What the relaxed density matrices get wrong

Example 1: the chloromethyl radical, in 6-31G

The chloromethyl radical (CH₂Cl, SMILES [CH2]Cl). Its nuclei are fixed at these points, in Å:
C 0 0 −1.099
Cl 0 0 0.577
H3 0 0.941 −1.608
H4 0 −0.941 −1.608
We keep 13 electrons in 20 localized ROHF/6-31G orbitals of the doublet, and freeze 12 core electrons. Filled in Hartree–Fock: 1 = σ(C–Cl), 2 = σ(C–H3), 3 = σ(C–H4), 4 = s(Cl), 5 = px(Cl), 6 = py(Cl). Half filled: 7 = px(C). Empty: 8 = σ*(C–Cl), 9 = σ*(C–H3), 10 = σ*(C–H4). Outer (empty, and beyond the valence shells): 11–14 = s, px, py, pz on C; 15–18 = s, px, py, pz on Cl; 19 = s on H3; 20 = s on H4.

H is the Hamiltonian in these orbitals, defined by its integrals rounded to doubles, and E₀ is its lowest doublet energy, in this finite basis and not the continuum. Energies are in millihartree, measured from the Hartree–Fock energy, rounded to −498.41232 hartree. Hartree–Fock means the solution that our iterations reach, which need not be the lowest. Bounds are proved, rounding errors included, and other numbers are only computed. The bounds are rounded outwards, and the windows between them come from the printed numbers. A solve can stop short of its optimum, usually by under 0.1 millihartree, so two solves of the same program can differ slightly.

A lower bound L comes from a semidefinite program that writes H − L as a sum of squares, plus terms that vanish at this electron number and spin. The P, Q and G conditions supply the squares O†O in which O is a sum of terms a_p a_q (P), of terms a†_p a†_q (Q), or of terms a†_p a_q and a constant (G). The T2′ condition supplies (C + u)†(C + u) + (C + v)(C + v)†, whose three-body parts cancel. Here C is a sum of cubic terms a†_p a_q a_r, and u and v are sums of single annihilators. The T1 condition supplies C†C + CC† with C a sum of terms a_p a_q a_r. We take the state with S_z = S, and call cubic terms doublet or quartet as they change S_z by ½ or 3/2. The quartet part of T2′ has no u or v, so it is plain T2. The dual program minimizes the energy over one- and two-electron density matrices that give the vanishing terms a zero mean and no allowed square a negative one. No real state need have these relaxed density matrices. A square's mean is a quadratic form in its coefficients, so each condition says that this form's matrix has no negative eigenvalue. To write it, we normal-order the terms with respect to Hartree–Fock, and count distinct products of spin-orbital operators as orthonormal.

An upper bound comes from a trial state, for which we try two or more choices of orbitals and starting point, suggested by a rough solve with the whole T2′ doublet, and keep the most promising. Apart from the bound, we compute the state's second-order perturbation correction, from a random sample of its terms if there are too many to sum. After the rough solve, each solve starts near the trial state's density matrices or from an earlier solution, so a relaxed value that hardly affects the lower bound can stay too close to the trial state's.

A selected-CI trial state of about 2 million determinants in localized orbitals gives E₀ ≤ −141.2, and second-order perturbation theory would lower its energy by 0.06. In the tables of lower bounds, each row adds its own conditions to P, Q and G. T2′ there means its doublet part. Some rows restrict the index triples pqr of C, but not u and v. Occupied means filled or half filled in Hartree–Fock, and outer orbitals are the empty ones beyond the valence shells. Before the bound comes the lowest eigenvalue of the added matrix at the relaxed density matrices of P, Q and G, in thousandths. A negative eigenvalue is a violation, and any above −0.05 is shown as 0.
conditions | T2′ triples | lowest eigenvalue | E₀ ≥ | window
(a) P, Q and G alone | 0 | – | −179.3 | 38.1
(b) T1 | – | −8.9 | −165.7 | 24.5
(c) T2′ with q or r occupied | 4620 | −17.8 | −146.4 | 5.2
(d) T2′ with at most one outer index | 4000 | −23.3 | −148.3 | 7.1
(e) T2′ in full | 8000 | −26.7 | −142.2 | 1.0

To see how each relaxation gets below the truth, we compare its density matrices with the trial state's, which are themselves only approximate. Write H as its Hartree–Fock energy plus the Fock operator and the repulsion, both normal-ordered with respect to Hartree–Fock. The class (pq|rs) holds the repulsion's terms that move one electron from q to p and another from s to r, and their adjoints, where f is a filled spin orbital and e an empty one. These are their means.
part of H | trial state | (a) | (b) | (c) | (d) | (e)
Fock operator | 175.1 | 236.7 | 219.6 | 190.7 | 194.8 | 178.9
(fe|fe), double excitations | −272.4 | −347.9 | −321.3 | −282.9 | −286.5 | −274.4
(fe|ef), exchange between a hole and a particle | 45.1 | 63.0 | 56.3 | 47.7 | 49.0 | 45.4
(ff|ee), attraction between a hole and a particle | −163.9 | −404.9 | −330.2 | −199.5 | −204.2 | −168.8
(ff|ff), scattering of two holes | 42.3 | 148.0 | 117.6 | 55.0 | 56.5 | 43.5
(ee|ee), scattering of two particles | 41.4 | 140.1 | 106.6 | 53.3 | 54.7 | 42.6
(ff|fe), a hole making a particle–hole pair | −3.7 | −8.9 | −9.6 | −5.4 | −6.1 | −3.9
(ee|fe), a particle making a particle–hole pair | −5.2 | −5.5 | −4.7 | −5.2 | −6.3 | −5.4
total, before rounding | −141.3 | −179.3 | −165.7 | −146.3 | −148.2 | −142.1

The Fock operator charges for moving electrons. These are the changes in occupation from Hartree–Fock, in thousandths, for some of the orbitals.
orbital | trial state | (a) | (b) | (c) | (d) | (e)
1 σ(C–Cl) | −33 | −37 | −37 | −33 | −33 | −34
2 σ(C–H3) | −29 | −36 | −34 | −30 | −30 | −29
4 s(Cl) | −13 | −18 | −16 | −13 | −13 | −13
5 px(Cl) | −21 | −34 | −31 | −25 | −24 | −22
6 py(Cl) | −14 | −26 | −23 | −18 | −19 | −14
7 px(C) | 2.1 | 1.1 | 0.2 | −3.3 | −3.4 | 2.3
8 σ*(C–Cl) | 36 | 45 | 47 | 40 | 40 | 37
9 σ*(C–H3) | 23 | 30 | 27 | 25 | 24 | 23
11 outer s(C) | 2.6 | 4.3 | 4.1 | 3.0 | 3.4 | 2.7
12 outer px(C) | 8 | 11 | 11 | 9 | 10 | 9
15 outer s(Cl) | 7 | 13 | 10 | 8 | 9 | 8
16 outer px(Cl) | 10 | 13 | 12 | 11 | 11 | 10
19 outer s(H3) | 2.5 | 3.7 | 4.2 | 2.9 | 3.2 | 2.6

Next we sort the amplitudes ⟨a†_a↑ a†_b↓ a_j↓ a_i↑⟩ of the double excitations by their size in the trial state. The entries are the sums of their squares, in thousandths.
size (leaving out those under 0.0003) | number | trial state | (a) | (b) | (c) | (d) | (e)
over 0.03 | 11 | 28.6 | 39.7 | 34.6 | 29.6 | 29.5 | 28.8
0.01 to 0.03 | 62 | 16.7 | 28.7 | 23.3 | 18.0 | 19.2 | 17.0
0.003 to 0.01 | 332 | 11.0 | 33.2 | 22.7 | 13.1 | 13.2 | 11.3
0.001 to 0.003 | 723 | 2.49 | 15.4 | 8.23 | 3.17 | 3.30 | 2.59
0.0003 to 0.001 | 1109 | 0.40 | 5.2 | 2.5 | 0.55 | 0.59 | 0.43

Last, in each class, some of the single means that P, Q and G get most wrong. Each is of a†_p↑ a†_r↓ a_s↓ a_q↑, normal-ordered and in thousandths, and comes after its coefficient (pq|rs) in H.

Double excitations:
p,q,r,s | (pq|rs) | trial state | (a) | (b) | (c) | (d) | (e)
1,8,5,7: σ(C–Cl), σ*(C–Cl), px(Cl), px(C) | 55 | −43.7 | −60.7 | −53.1 | −45.4 | −46.5 | −44.3
2,10,1,9: σ(C–H3), σ*(C–H4), σ(C–Cl), σ*(C–H3) | −8 | 4.9 | 20.3 | 11.8 | 6.5 | 5.5 | 5.1
2,10,2,8: σ(C–H3), σ*(C–H4), σ(C–H3), σ*(C–Cl) | −18 | 7.6 | 26.3 | 13.6 | 11.9 | 9.3 | 7.8
2,8,3,8: σ(C–H3), σ*(C–Cl), σ(C–H4), σ*(C–Cl) | 7 | −2.8 | −19.5 | −7.0 | −4.7 | −3.3 | −2.9
2,8,3,9: σ(C–H3), σ*(C–Cl), σ(C–H4), σ*(C–H3) | −9 | 5.9 | 22.1 | 14.3 | 8.1 | 7.0 | 6.2
3,8,3,9: σ(C–H4), σ*(C–Cl), σ(C–H4), σ*(C–H3) | −18 | 7.6 | 25.9 | 12.9 | 11.6 | 9.2 | 7.9
5,15,5,15: px(Cl), outer s(Cl), px(Cl), outer s(Cl) | 27 | −15.7 | −35.0 | −23.9 | −17.0 | −17.8 | −16.0
6,15,6,15: py(Cl), outer s(Cl), py(Cl), outer s(Cl) | 27 | −16.5 | −33.4 | −23.6 | −17.7 | −18.5 | −16.8

Exchange between a hole and a particle:
p,q,r,s | (pq|rs) | trial state | (a) | (b) | (c) | (d) | (e)
1,8,7,5: σ(C–Cl), σ*(C–Cl), px(C), px(Cl) | 55 | 6.7 | 9.2 | 7.9 | 6.8 | 7.4 | 6.6
4,8,7,5: s(Cl), σ*(C–Cl), px(C), px(Cl) | −14 | −2.8 | −4.8 | −3.8 | −2.9 | −3.4 | −2.8
6,13,7,5: py(Cl), outer py(C), px(C), px(Cl) | 14 | 1.6 | 3.1 | 2.6 | 1.8 | 2.0 | 1.7

Attraction between a hole and a particle:
p,q,r,s | (pq|rs) | trial state | (a) | (b) | (c) | (d) | (e)
7,7,7,7: px(C), px(C), px(C), px(C) | 538 | −6.3 | −12.8 | −10.3 | −7.9 | −8.5 | −6.5
7,7,8,8: px(C), px(C), σ*(C–Cl), σ*(C–Cl) | 454 | −1.4 | −8.9 | −6.1 | −2.4 | −2.3 | −1.5
8,8,2,2: σ*(C–Cl), σ*(C–Cl), σ(C–H3), σ(C–H3) | 410 | −1.5 | −8.3 | −6.5 | −2.6 | −2.1 | −1.5

Scattering of two holes:
p,q,r,s | (pq|rs) | trial state | (a) | (b) | (c) | (d) | (e)
2,2,2,2: σ(C–H3), σ(C–H3), σ(C–H3), σ(C–H3) | 701 | 8.5 | 14.2 | 12.6 | 9.2 | 9.1 | 8.5
3,3,2,2: σ(C–H4), σ(C–H4), σ(C–H3), σ(C–H3) | 401 | 1.1 | 7.1 | 5.6 | 2.0 | 1.8 | 1.3
7,7,5,5: px(C), px(C), px(Cl), px(Cl) | 307 | 1.4 | 9.2 | 7.8 | 2.6 | 3.1 | 1.6
7,7,6,6: px(C), px(C), py(Cl), py(Cl) | 282 | 0.2 | 7.5 | 3.3 | 3.1 | 3.8 | 0.3

Scattering of two particles:
p,q,r,s | (pq|rs) | trial state | (a) | (b) | (c) | (d) | (e)
8,8,7,7: σ*(C–Cl), σ*(C–Cl), px(C), px(C) | 454 | 4.4 | 9.7 | 9.1 | 5.1 | 5.2 | 4.6
8,8,8,8: σ*(C–Cl), σ*(C–Cl), σ*(C–Cl), σ*(C–Cl) | 542 | 8.5 | 12.8 | 12.9 | 9.5 | 9.4 | 8.8
9,9,7,7: σ*(C–H3), σ*(C–H3), px(C), px(C) | 458 | 2.1 | 6.7 | 5.0 | 2.4 | 2.5 | 2.1
9,9,8,8: σ*(C–H3), σ*(C–H3), σ*(C–Cl), σ*(C–Cl) | 404 | 0.9 | 6.4 | 3.9 | 1.4 | 1.2 | 1.0

A hole making a particle–hole pair:
p,q,r,s | (pq|rs) | trial state | (a) | (b) | (c) | (d) | (e)
4,16,4,5: s(Cl), outer px(Cl), s(Cl), px(Cl) | −35 | 0.5 | 2.6 | 1.4 | 0.6 | 0.7 | 0.5
5,9,3,5: px(Cl), σ*(C–H3), σ(C–H4), px(Cl) | 1 | 0.0 | 2.0 | 0.2 | 0.1 | 0.1 | 0.1

A particle making a particle–hole pair:
p,q,r,s | (pq|rs) | trial state | (a) | (b) | (c) | (d) | (e)
1,8,7,7: σ(C–Cl), σ*(C–Cl), px(C), px(C) | 107 | −2.8 | −4.6 | −4.2 | −3.2 | −3.2 | −2.9
2,10,7,7: σ(C–H3), σ*(C–H4), px(C), px(C) | 3 | −0.1 | −1.7 | −0.9 | −0.1 | −0.1 | −0.1
5,15,7,15: px(Cl), outer s(Cl), px(C), outer s(Cl) | −7 | −0.9 | −2.3 | −1.5 | −0.9 | −1.0 | −0.9
8,10,1,9: σ*(C–Cl), σ*(C–H4), σ(C–Cl), σ*(C–H3) | −10 | 0.1 | 1.3 | 0.5 | 0.2 | 0.2 | 0.1

With P, Q and G alone, 15 of the 28 errors here that have a nonzero coefficient lower the energy. Over whole classes, that relaxation's errors are 61.6 in the Fock operator, −75.5 in the double excitations, 17.9 in the exchange, −241.0 + 105.7 + 98.7 = −36.6 in the attraction and scattering together, and −5.2 − 0.3 = −5.5 in the last two classes.

Example 2: the aminomethyl radical with its H3–C–N–H5 dihedral at 180°, in 6-31G

The definitions and methods carry over from above, with every symbol now referring to this example.

The aminomethyl radical (CH₄N, SMILES [CH2]N), turned about its C–N bond so that the dihedral H3–C–N–H5 is 180° (from 41°). Its nuclei are fixed at these points, in Å:
C 0.083 −0.084 −0.725
N −0.092 −0.062 0.658
H3 −0.812 −0.102 −1.316
H4 0.938 0.446 −1.102
H5 0.771 −0.045 1.183
H6 −0.751 0.634 0.978
We keep 13 electrons in 24 localized ROHF/6-31G orbitals of the doublet, and freeze 4 core electrons. Filled in Hartree–Fock: 1 = σ(C–N), 2 = σ(C–H3), 3 = σ(C–H4), 4 = sp(N), 5 = σ(N–H5), 6 = σ(N–H6). Half filled: 7 = p(C). Empty: 8 = σ*(C–N), 9 = σ*(C–H3), 10 = σ*(C–H4), 11 = σ*(N–H5), 12 = σ*(N–H6). Outer (empty, and beyond the valence shells): 13–16 = s, px, py, pz on C; 17–20 = s, px, py, pz on N; 21 = s on H3; 22 = s on H4; 23 = s on H5; 24 = s on H6.

Energies are in millihartree, measured from the Hartree–Fock energy, rounded to −94.54096 hartree.

A selected-CI trial state of about 1.6 million determinants in localized orbitals gives E₀ ≤ −212.2, and second-order perturbation theory would lower its energy by 1.1.
conditions | T2′ triples | lowest eigenvalue | E₀ ≥ | window
(a) P, Q and G alone | 0 | – | −273.1 | 60.9
(b) T1 | – | −9.4 | −255.4 | 43.2
(c) T2 quartet | – | −8.5 | −253.3 | 41.1
(d) T2′ with p empty and q and r occupied, or the reverse | 2856 | −14.7 | −254.2 | 42.0
(e) T2′ in full | 13824 | −30.4 | −214.7 | 2.5

part of H | trial state | (a) | (b) | (c) | (d) | (e)
Fock operator | 255.7 | 363.3 | 338.5 | 343.0 | 361.5 | 266.0
(fe|fe), double excitations | −412.1 | −533.9 | −499.9 | −495.6 | −489.2 | −419.0
(fe|ef), exchange between a hole and a particle | 72.6 | 104.0 | 94.4 | 92.9 | 102.9 | 74.3
(ff|ee), attraction between a hole and a particle | −239.0 | −658.1 | −550.8 | −542.5 | −601.0 | −251.2
(ff|ff), scattering of two holes | 60.4 | 242.2 | 203.9 | 188.5 | 213.2 | 63.7
(ee|ee), scattering of two particles | 62.4 | 234.0 | 181.9 | 182.0 | 203.0 | 65.4
(ff|fe), a hole making a particle–hole pair | −3.4 | −15.6 | −18.8 | −13.4 | −28.2 | −4.1
(ee|fe), a particle making a particle–hole pair | −8.8 | −9.0 | −4.7 | −8.1 | −16.3 | −9.8
total, before rounding | −212.2 | −273.0 | −255.5 | −253.3 | −254.2 | −214.7
A total can fall slightly below its proved lower bound, as the relaxed density matrices aren't fully converged.

These are the changes in occupation from Hartree–Fock, in thousandths, for some of the orbitals.
orbital | trial state | (a) | (b) | (c) | (d) | (e)
1 σ(C–N) | −30 | −36 | −36 | −37 | −37 | −31
2 σ(C–H3) | −29 | −38 | −36 | −38 | −38 | −30
4 sp(N) | −35 | −74 | −64 | −62 | −88 | −38
5 σ(N–H5) | −28 | −35 | −34 | −35 | −35 | −29
7 p(C) | 5 | 4 | 1 | 3 | 28 | 5
8 σ*(C–N) | 28 | 39 | 37 | 38 | 39 | 29
9 σ*(C–H3) | 22 | 32 | 28 | 30 | 30 | 23
11 σ*(N–H5) | 23 | 34 | 32 | 33 | 35 | 24
13 outer s(C) | 2.8 | 4.7 | 4.7 | 4.2 | 4.3 | 3.0
14 outer px(C) | 4.1 | 6.3 | 6.1 | 5.7 | 5.8 | 4.3
17 outer s(N) | 3.3 | 4.9 | 4.8 | 4.5 | 4.4 | 3.4
18 outer px(N) | 5.6 | 7.9 | 7.6 | 7.3 | 7.2 | 5.9
21 outer s(H3) | 2.7 | 4.2 | 4.7 | 4.2 | 3.9 | 2.8

Next we sort the amplitudes ⟨a†_a↑ a†_b↓ a_j↓ a_i↑⟩ of the double excitations by their size in the trial state.
size (leaving out those under 0.0003) | number | trial state | (a) | (b) | (c) | (d) | (e)
over 0.03 | 8 | 32.7 | 48.8 | 40.8 | 42.2 | 43.7 | 33.1
0.01 to 0.03 | 68 | 19.3 | 31.0 | 27.8 | 27.7 | 31.1 | 19.9
0.003 to 0.01 | 614 | 17.7 | 51.9 | 35.6 | 35.5 | 33.8 | 18.6
0.001 to 0.003 | 1569 | 4.87 | 26.8 | 16.5 | 15.3 | 13.8 | 5.36
0.0003 to 0.001 | 3227 | 1.12 | 10.6 | 6.61 | 5.44 | 3.72 | 1.32

Last, in each class, some of the single means that P, Q and G get most wrong.

Double excitations:
p,q,r,s | (pq|rs) | trial state | (a) | (b) | (c) | (d) | (e)
2,9,2,9: σ(C–H3), σ*(C–H3), σ(C–H3), σ*(C–H3) | 157 | −79.5 | −96.5 | −88.3 | −89.5 | −89.3 | −79.9
3,9,3,8: σ(C–H4), σ*(C–H3), σ(C–H4), σ*(C–N) | −16 | 6.6 | 23.2 | 11.7 | 14.9 | 14.1 | 6.9
4,12,1,11: sp(N), σ*(N–H6), σ(C–N), σ*(N–H5) | −11 | 5.8 | 24.4 | 13.5 | 15.1 | 11.3 | 6.2
4,12,5,8: sp(N), σ*(N–H6), σ(N–H5), σ*(C–N) | 11 | −5.5 | −26.6 | −13.6 | −16.6 | −11.3 | −5.8
4,8,6,11: sp(N), σ*(C–N), σ(N–H6), σ*(N–H5) | 12 | −6.2 | −25.9 | −13.4 | −17.5 | −12.3 | −6.6
5,11,5,11: σ(N–H5), σ*(N–H5), σ(N–H5), σ*(N–H5) | 172 | −79.4 | −97.3 | −87.7 | −90.2 | −88.3 | −79.8
7,10,1,9: p(C), σ*(C–H4), σ(C–N), σ*(C–H3) | 8 | −4.1 | −22.2 | −11.3 | −11.0 | −7.8 | −4.3
7,10,2,8: p(C), σ*(C–H4), σ(C–H3), σ*(C–N) | 10 | −6.4 | −25.8 | −13.9 | −14.9 | −14.1 | −6.8
7,9,3,8: p(C), σ*(C–H3), σ(C–H4), σ*(C–N) | 9 | −5.4 | −24.7 | −13.4 | −14.2 | −11.6 | −5.8

Exchange between a hole and a particle:
p,q,r,s | (pq|rs) | trial state | (a) | (b) | (c) | (d) | (e)
1,8,7,4: σ(C–N), σ*(C–N), p(C), sp(N) | −59 | −5.6 | −8.1 | −7.3 | −6.8 | −8.9 | −5.6
4,10,7,4: sp(N), σ*(C–H4), p(C), sp(N) | 16 | 1.4 | 2.9 | 2.6 | 2.0 | 2.9 | 1.5
5,9,7,4: σ(N–H5), σ*(C–H3), p(C), sp(N) | 7 | 0.6 | 2.1 | 1.6 | 1.2 | 2.8 | 0.7
7,12,8,1: p(C), σ*(N–H6), σ*(C–N), σ(C–N) | −7 | −1.2 | −2.8 | −2.3 | −1.9 | −3.4 | −1.2

Attraction between a hole and a particle:
p,q,r,s | (pq|rs) | trial state | (a) | (b) | (c) | (d) | (e)
7,7,7,7: p(C), p(C), p(C), p(C) | 539 | −4.6 | −15.8 | −13.3 | −13.9 | −23.3 | −5.2
8,8,2,2: σ*(C–N), σ*(C–N), σ(C–H3), σ(C–H3) | 432 | −1.0 | −9.0 | −5.6 | −6.8 | −6.8 | −1.1
8,8,4,4: σ*(C–N), σ*(C–N), sp(N), sp(N) | 509 | −3.5 | −11.4 | −9.2 | −10.0 | −10.9 | −3.8

Scattering of two holes:
p,q,r,s | (pq|rs) | trial state | (a) | (b) | (c) | (d) | (e)
2,2,4,4: σ(C–H3), σ(C–H3), sp(N), sp(N) | 282 | 0.8 | 9.0 | 7.6 | 7.6 | 9.8 | 1.0
3,3,4,4: σ(C–H4), σ(C–H4), sp(N), sp(N) | 273 | 0.8 | 8.3 | 7.2 | 7.3 | 8.8 | 1.0
7,7,2,2: p(C), p(C), σ(C–H3), σ(C–H3) | 459 | 3.2 | 10.6 | 9.5 | 8.2 | 10.0 | 3.5
7,7,4,4: p(C), p(C), sp(N), sp(N) | 344 | 2.1 | 13.5 | 12.6 | 13.3 | 13.9 | 2.6

Scattering of two particles:
p,q,r,s | (pq|rs) | trial state | (a) | (b) | (c) | (d) | (e)
11,11,7,7: σ*(N–H5), σ*(N–H5), p(C), p(C) | 281 | 0.7 | 8.3 | 6.1 | 6.9 | 13.3 | 0.9
12,12,7,7: σ*(N–H6), σ*(N–H6), p(C), p(C) | 287 | 1.1 | 8.8 | 6.7 | 6.6 | 12.4 | 1.3

A hole making a particle–hole pair:
p,q,r,s | (pq|rs) | trial state | (a) | (b) | (c) | (d) | (e)
4,8,1,4: sp(N), σ*(C–N), σ(C–N), sp(N) | −22 | 1.0 | 4.7 | 2.2 | 3.5 | 8.3 | 1.1
4,9,3,4: sp(N), σ*(C–H3), σ(C–H4), sp(N) | 1 | 0.1 | 4.2 | 0.6 | 0.4 | 3.7 | 0.1
7,7,4,7: p(C), p(C), sp(N), p(C) | −54 | 0.8 | 7.9 | 4.8 | 4.1 | 7.7 | 1.1

A particle making a particle–hole pair:
p,q,r,s | (pq|rs) | trial state | (a) | (b) | (c) | (d) | (e)
1,8,7,7: σ(C–N), σ*(C–N), p(C), p(C) | 79 | −3.4 | −6.3 | −5.4 | −5.2 | −10.2 | −3.6
2,11,7,7: σ(C–H3), σ*(N–H5), p(C), p(C) | 6 | −0.2 | −2.3 | −1.3 | −0.9 | −1.9 | −0.3

With P, Q and G alone, 16 of the 27 errors here that have a nonzero coefficient lower the energy. Over whole classes, that relaxation's errors are 107.6 in the Fock operator, −121.8 in the double excitations, 31.4 in the exchange, −419.1 + 181.8 + 171.6 = −65.7 in the attraction and scattering together, and −12.2 − 0.2 = −12.4 in the last two classes.

Example 3: the cyclopropyl radical, in the valence orbitals of 6-31G

The definitions and methods carry over from above, with every symbol now referring to this example.

The cyclopropyl radical (C₃H₅, SMILES C1C[CH]1, with its heavy atoms numbered from the left). Its nuclei are fixed at these points, in Å:
C1 −0.031 −0.362 −0.759
C2 −0.031 −0.362 0.759
C3 0.168 0.87 0
H4 0.819 −0.82 −1.249
H5 −0.958 −0.514 −1.303
H6 −0.958 −0.514 1.303
H7 0.819 −0.82 1.249
H8 −0.362 1.797 0
We keep 17 electrons in 17 localized ROHF/6-31G valence orbitals of the doublet, freeze 6 core electrons and leave out everything beyond the span of the intrinsic atomic orbitals (built on a minimal ANO-RCC basis). Filled in Hartree–Fock: 1 = σ(C1–C2), 2 = σ(C1–C3), 3 = σ(C1–H4), 4 = σ(C1–H5), 5 = σ(C2–C3), 6 = σ(C2–H6), 7 = σ(C2–H7), 8 = σ(C3–H8). Half filled: 9 = sp(C3). Empty: 10 = σ*(C1–C2), 11 = σ*(C1–C3), 12 = σ*(C1–H4), 13 = σ*(C1–H5), 14 = σ*(C2–C3), 15 = σ*(C2–H6), 16 = σ*(C2–H7), 17 = σ*(C3–H8).

Energies are in millihartree, measured from the Hartree–Fock energy, rounded to −116.36093 hartree.

A selected-CI trial state of about 1.6 million determinants in localized orbitals gives E₀ ≤ −183.7, and second-order perturbation theory would lower its energy by 0.12. Occupied means filled or half filled in Hartree–Fock.
conditions | T2′ triples | lowest eigenvalue | E₀ ≥ | window
(a) P, Q and G alone | 0 | – | −257.2 | 73.5
(b) T1 | – | −12.9 | −215.8 | 32.1
(c) T2′ with at least one index occupied | 4401 | −37.8 | −186.2 | 2.5
(d) T2′ in full | 4913 | −39.5 | −185.4 | 1.7

part of H | trial state | (a) | (b) | (c) | (d)
Fock operator | 251.3 | 365.2 | 314.0 | 261.3 | 258.4
(fe|fe), double excitations | −358.3 | −506.0 | −423.1 | −364.1 | −362.1
(fe|ef), exchange between a hole and a particle | 53.3 | 94.4 | 71.0 | 54.7 | 54.0
(ff|ee), attraction between a hole and a particle | −256.8 | −875.5 | −563.3 | −273.6 | −264.0
(ff|ff), scattering of two holes | 66.1 | 335.9 | 198.5 | 71.4 | 67.3
(ee|ee), scattering of two particles | 65.1 | 339.6 | 197.5 | 69.4 | 66.3
(ff|fe), a hole making a particle–hole pair | −1.3 | −1.0 | −3.6 | −1.5 | −1.5
(ee|fe), a particle making a particle–hole pair | −3.1 | −9.8 | −6.6 | −3.7 | −3.8
total, before rounding | −183.7 | −257.1 | −215.7 | −186.2 | −185.4

These are the changes in occupation from Hartree–Fock, in thousandths, for some of the orbitals.
orbital | trial state | (a) | (b) | (c) | (d)
1 σ(C1–C2) | −32 | −48 | −42 | −34 | −33
2 σ(C1–C3) | −29 | −44 | −39 | −31 | −30
3 σ(C1–H4) | −23 | −32 | −29 | −24 | −24
8 σ(C3–H8) | −22 | −30 | −27 | −22 | −22
9 sp(C3) | 2 | 8 | 12 | 2 | 3
10 σ*(C1–C2) | 33 | 46 | 41 | 34 | 34
11 σ*(C1–C3) | 30 | 42 | 37 | 31 | 31
12 σ*(C1–H4) | 22 | 31 | 27 | 23 | 22
17 σ*(C3–H8) | 21 | 30 | 26 | 22 | 22

Next we sort the amplitudes ⟨a†_a↑ a†_b↓ a_j↓ a_i↑⟩ of the double excitations by their size in the trial state.
size (leaving out those under 0.0003) | number | trial state | (a) | (b) | (c) | (d)
over 0.03 | 10 | 59.2 | 84.7 | 68.8 | 60.0 | 59.7
0.01 to 0.03 | 78 | 20.4 | 36.1 | 29.1 | 21.1 | 20.9
0.003 to 0.01 | 440 | 11.6 | 75.4 | 27.3 | 12.6 | 12.2
0.001 to 0.003 | 832 | 2.60 | 28.4 | 9.59 | 2.91 | 2.81
0.0003 to 0.001 | 1724 | 0.63 | 20 | 5.2 | 0.74 | 0.71

Last, in each class, some of the single means that P, Q and G get most wrong.

Double excitations:
p,q,r,s | (pq|rs) | trial state | (a) | (b) | (c) | (d)
1,12,4,11: σ(C1–C2), σ*(C1–H4), σ(C1–H5), σ*(C1–C3) | −9 | 4.5 | 27.5 | 11.8 | 4.9 | 4.8
2,10,4,12: σ(C1–C3), σ*(C1–C2), σ(C1–H5), σ*(C1–H4) | −9 | 4.6 | 27.0 | 11.8 | 4.9 | 4.8
3,10,2,13: σ(C1–H4), σ*(C1–C2), σ(C1–C3), σ*(C1–H5) | −10 | 4.9 | 28.1 | 13.4 | 5.4 | 5.2
6,16,5,10: σ(C2–H6), σ*(C2–H7), σ(C2–C3), σ*(C1–C2) | 9 | −4.8 | −29.6 | −12.8 | −5.2 | −5.1
9,17,2,14: sp(C3), σ*(C3–H8), σ(C1–C3), σ*(C2–C3) | 11 | −5.5 | −32.2 | −12.8 | −6.0 | −5.8
9,11,5,17: sp(C3), σ*(C1–C3), σ(C2–C3), σ*(C3–H8) | 11 | −5.6 | −27.9 | −12.5 | −6.1 | −5.9
9,11,8,14: sp(C3), σ*(C1–C3), σ(C3–H8), σ*(C2–C3) | −9 | 6.4 | 29.1 | 15.1 | 6.9 | 6.8

Exchange between a hole and a particle:
p,q,r,s | (pq|rs) | trial state | (a) | (b) | (c) | (d)
1,10,10,1: σ(C1–C2), σ*(C1–C2), σ*(C1–C2), σ(C1–C2) | 149 | 3.4 | 5.1 | 3.5 | 3.3 | 3.3
3,11,9,4: σ(C1–H4), σ*(C1–C3), sp(C3), σ(C1–H5) | −5 | −0.3 | −2.0 | −0.8 | −0.3 | −0.3
5,14,9,7: σ(C2–C3), σ*(C2–C3), sp(C3), σ(C2–H7) | −18 | −1.9 | −4.1 | −2.7 | −2.0 | −2.0
9,12,11,2: sp(C3), σ*(C1–H4), σ*(C1–C3), σ(C1–C3) | 12 | 1.4 | 3.3 | 2.2 | 1.4 | 1.4

Attraction between a hole and a particle:
p,q,r,s | (pq|rs) | trial state | (a) | (b) | (c) | (d)
2,2,9,9: σ(C1–C3), σ(C1–C3), sp(C3), sp(C3) | 447 | −1.1 | −9.2 | −6.9 | −1.3 | −1.3
10,10,6,6: σ*(C1–C2), σ*(C1–C2), σ(C2–H6), σ(C2–H6) | 408 | −0.9 | −9.2 | −4.9 | −1.0 | −0.9
10,10,7,7: σ*(C1–C2), σ*(C1–C2), σ(C2–H7), σ(C2–H7) | 410 | −0.9 | −8.8 | −4.8 | −1.0 | −0.9

Scattering of two holes:
p,q,r,s | (pq|rs) | trial state | (a) | (b) | (c) | (d)
1,1,2,2: σ(C1–C2), σ(C1–C2), σ(C1–C3), σ(C1–C3) | 416 | 1.5 | 8.1 | 5.2 | 1.7 | 1.6
1,1,6,6: σ(C1–C2), σ(C1–C2), σ(C2–H6), σ(C2–H6) | 395 | 0.9 | 8.0 | 4.0 | 1.1 | 0.9
2,2,4,4: σ(C1–C3), σ(C1–C3), σ(C1–H5), σ(C1–H5) | 402 | 0.9 | 7.5 | 3.8 | 1.0 | 0.9

Scattering of two particles:
p,q,r,s | (pq|rs) | trial state | (a) | (b) | (c) | (d)
10,10,9,9: σ*(C1–C2), σ*(C1–C2), sp(C3), sp(C3) | 303 | 0.6 | 9.5 | 8.4 | 0.9 | 0.9
11,11,9,9: σ*(C1–C3), σ*(C1–C3), sp(C3), sp(C3) | 454 | 2.2 | 10.4 | 8.7 | 2.4 | 2.3

A hole making a particle–hole pair:
p,q,r,s | (pq|rs) | trial state | (a) | (b) | (c) | (d)
1,9,9,1: σ(C1–C2), sp(C3), sp(C3), σ(C1–C2) | 6 | 0.1 | 2.1 | 0.1 | 0.4 | 0.2
2,9,9,1: σ(C1–C3), sp(C3), sp(C3), σ(C1–C2) | −2 | −0.1 | −2.0 | −0.6 | −0.2 | −0.2
5,12,8,5: σ(C2–C3), σ*(C1–H4), σ(C3–H8), σ(C2–C3) | 1 | 0.0 | −1.6 | −0.2 | 0.0 | 0.0

A particle making a particle–hole pair:
p,q,r,s | (pq|rs) | trial state | (a) | (b) | (c) | (d)
9,12,9,9: sp(C3), σ*(C1–H4), sp(C3), sp(C3) | −32 | 0.3 | 2.5 | 1.8 | 0.4 | 0.4
9,13,9,9: sp(C3), σ*(C1–H5), sp(C3), sp(C3) | 30 | −0.2 | −2.5 | −1.7 | −0.3 | −0.3

With P, Q and G alone, 13 of the 24 errors here that have a nonzero coefficient lower the energy. Over whole classes, that relaxation's errors are 113.9 in the Fock operator, −147.7 in the double excitations, 41.1 in the exchange, −618.7 + 269.8 + 274.5 = −74.4 in the attraction and scattering together, and 0.3 − 6.7 = −6.4 in the last two classes.